Two strictly correlated electrons in a dot of 15 squares

In the continuous plane, the density ρ is constant on unit squares, listed with their lowest corners: A (0,0) 0.1, B (3,0) 0.1, C (0,1) 0.1, D (1,1) 0.1, E (2,1) 0.2, F (3,1) 0.2, G (4,1) 0.1, H (0,2) 0.1, J (1,2) 0.1, K (2,2) 0.3, L (3,2) 0.2, M (0,3) 0.1, P (1,3) 0.1, Q (2,3) 0.1, R (3,3) 0.1. Pairs at distance d repel with w = 1/d. V is the least mean repulsion of any plan, a joint distribution of the 2 positions with density ρ.

Bounds on V are rounded outwards (lower ones down, upper ones up). Gaps come from the printed numbers.

With ∫rρ = (4.7, 4.3) and ∫r²ρ ≈ 25.13, the mean d² of a pair is at most about 2(25.13 − 40.58/2) = 9.68, which would need a fixed centre of mass. As w is falling and convex in d², V ≥ 0.321.

A plan on cell centres becomes a continuous one, with the same distances, when all particles slide together across their cells. This one gives V ≤ 0.391:
probability | cells | d² | repulsion, rounded
0.1 | AK | 8 | 0.354
0.1 | BK | 5 | 0.447
0.1 | CL | 10 | 0.316
0.1 | DR | 8 | 0.354
0.1 | EM | 8 | 0.354
0.1 | EQ | 4 | 0.500
0.1 | FJ | 5 | 0.447
0.1 | FP | 8 | 0.354
0.1 | GK | 5 | 0.447
0.1 | HL | 9 | 0.333

For a lower bound, take any plan and round each coordinate up or down at random, independently and without bias, to a mesh of spacing h. That adds a variance of h²/6 on average, so if w″ ≤ κ the repulsion rises by at most κh²/6 for each pair and axis, or κh²/3 in all. Lowering 1/d to (3c² − d²)/(2c³) for d < c makes κ = 2/c³. Whatever the plan, each cell's weight goes equally to its corners, giving node occupations m. So for any potential u on the nodes, the rounded plan costs at least the mesh bound, Σmu + min(repulsion − Σu), minimized over all their configurations. For h = 1 and c = 2.8, with an optimal u rounded:
y = 0, x = 0, 1, 3, 4: m = 0.025, 0.025, 0.025, 0.025; u = 0, 0.042, 0.09, 0.051
y = 1, x = 0, 1, 2, 3, 4, 5: m = 0.05, 0.075, 0.075, 0.125, 0.1, 0.025; u = 0.042, 0.118, 0.178, 0.195, 0.127, 0.051
y = 2, x = 0, 1, 2, 3, 4, 5: m = 0.05, 0.1, 0.175, 0.225, 0.125, 0.025; u = 0.073, 0.157, 0.254, 0.248, 0.166, 0.068
y = 3, x = 0, 1, 2, 3, 4: m = 0.05, 0.1, 0.15, 0.175, 0.075; u = 0.058, 0.14, 0.216, 0.225, 0.149
y = 4, x = 0, 1, 2, 3, 4: m = 0.025, 0.05, 0.05, 0.05, 0.025; u = 0.019, 0.071, 0.11, 0.127, 0.088
Rounded down, Σmu is 0.3272 and the minimum is 0.0102, with particles at (3, 0) and (2, 3).

Finer meshes, with upper bounds from sliding plans across cells of side h (the best of which stands for V in gap/V), give
h | nodes | c | mesh bound | κh²/3, rounded up | V ≥ | V ≤ | gap/V | time
1 | 26 | 2.8 | 0.337 | 0.031 | 0.306 | 0.391 | 24% | 0.02 s
1/2 | 81 | 2.6 | 0.3521 | 0.0095 | 0.3426 | 0.3667 | 6.7% | 0.03 s
1/3 | 166 | 2.6 | 0.3537 | 0.0043 | 0.3494 | 0.3639 | 4.0% | 0.07 s
1/4 | 281 | 2.6 | 0.3544 | 0.0024 | 0.3520 | 0.3627 | 3.0% | 0.2 s
1/6 | 601 | 2.5 | 0.3570 | 0.0012 | 0.3558 | 0.3618 | 1.7% | 0.7 s
1/8 | 1041 | 2.5 | 0.3572 | 0.0007 | 0.3565 | 0.3615 | 1.4% | 2 s

Averages over the finest plan (uncertified):
one electron in | its partner's position | distance
A, around (0.5, 0.5) | (2.7, 2.6) | 3.1
B, around (3.5, 0.5) | (2.3, 2.9) | 2.7
C, around (0.5, 1.5) | (3.2, 2.5) | 2.9
D, around (1.5, 1.5) | (3.6, 2.9) | 2.6
E, around (2.5, 1.5) | (2.2, 3.7) | 2.6
F, around (3.5, 1.5) | (1.2, 3.1) | 2.8
G, around (4.5, 1.5) | (2.0, 2.3) | 2.7
H, around (0.5, 2.5) | (3.4, 2.1) | 2.9
J, around (1.5, 2.5) | (4.0, 1.7) | 2.7
K, around (2.5, 2.5) | (2.1, 1.1) | 2.9
L, around (3.5, 2.5) | (0.8, 1.8) | 2.9
M, around (0.5, 3.5) | (2.9, 1.8) | 2.9
P, around (1.5, 3.5) | (3.2, 1.3) | 2.8
Q, around (2.5, 3.5) | (2.7, 1.1) | 2.6
R, around (3.5, 3.5) | (2.0, 1.5) | 2.5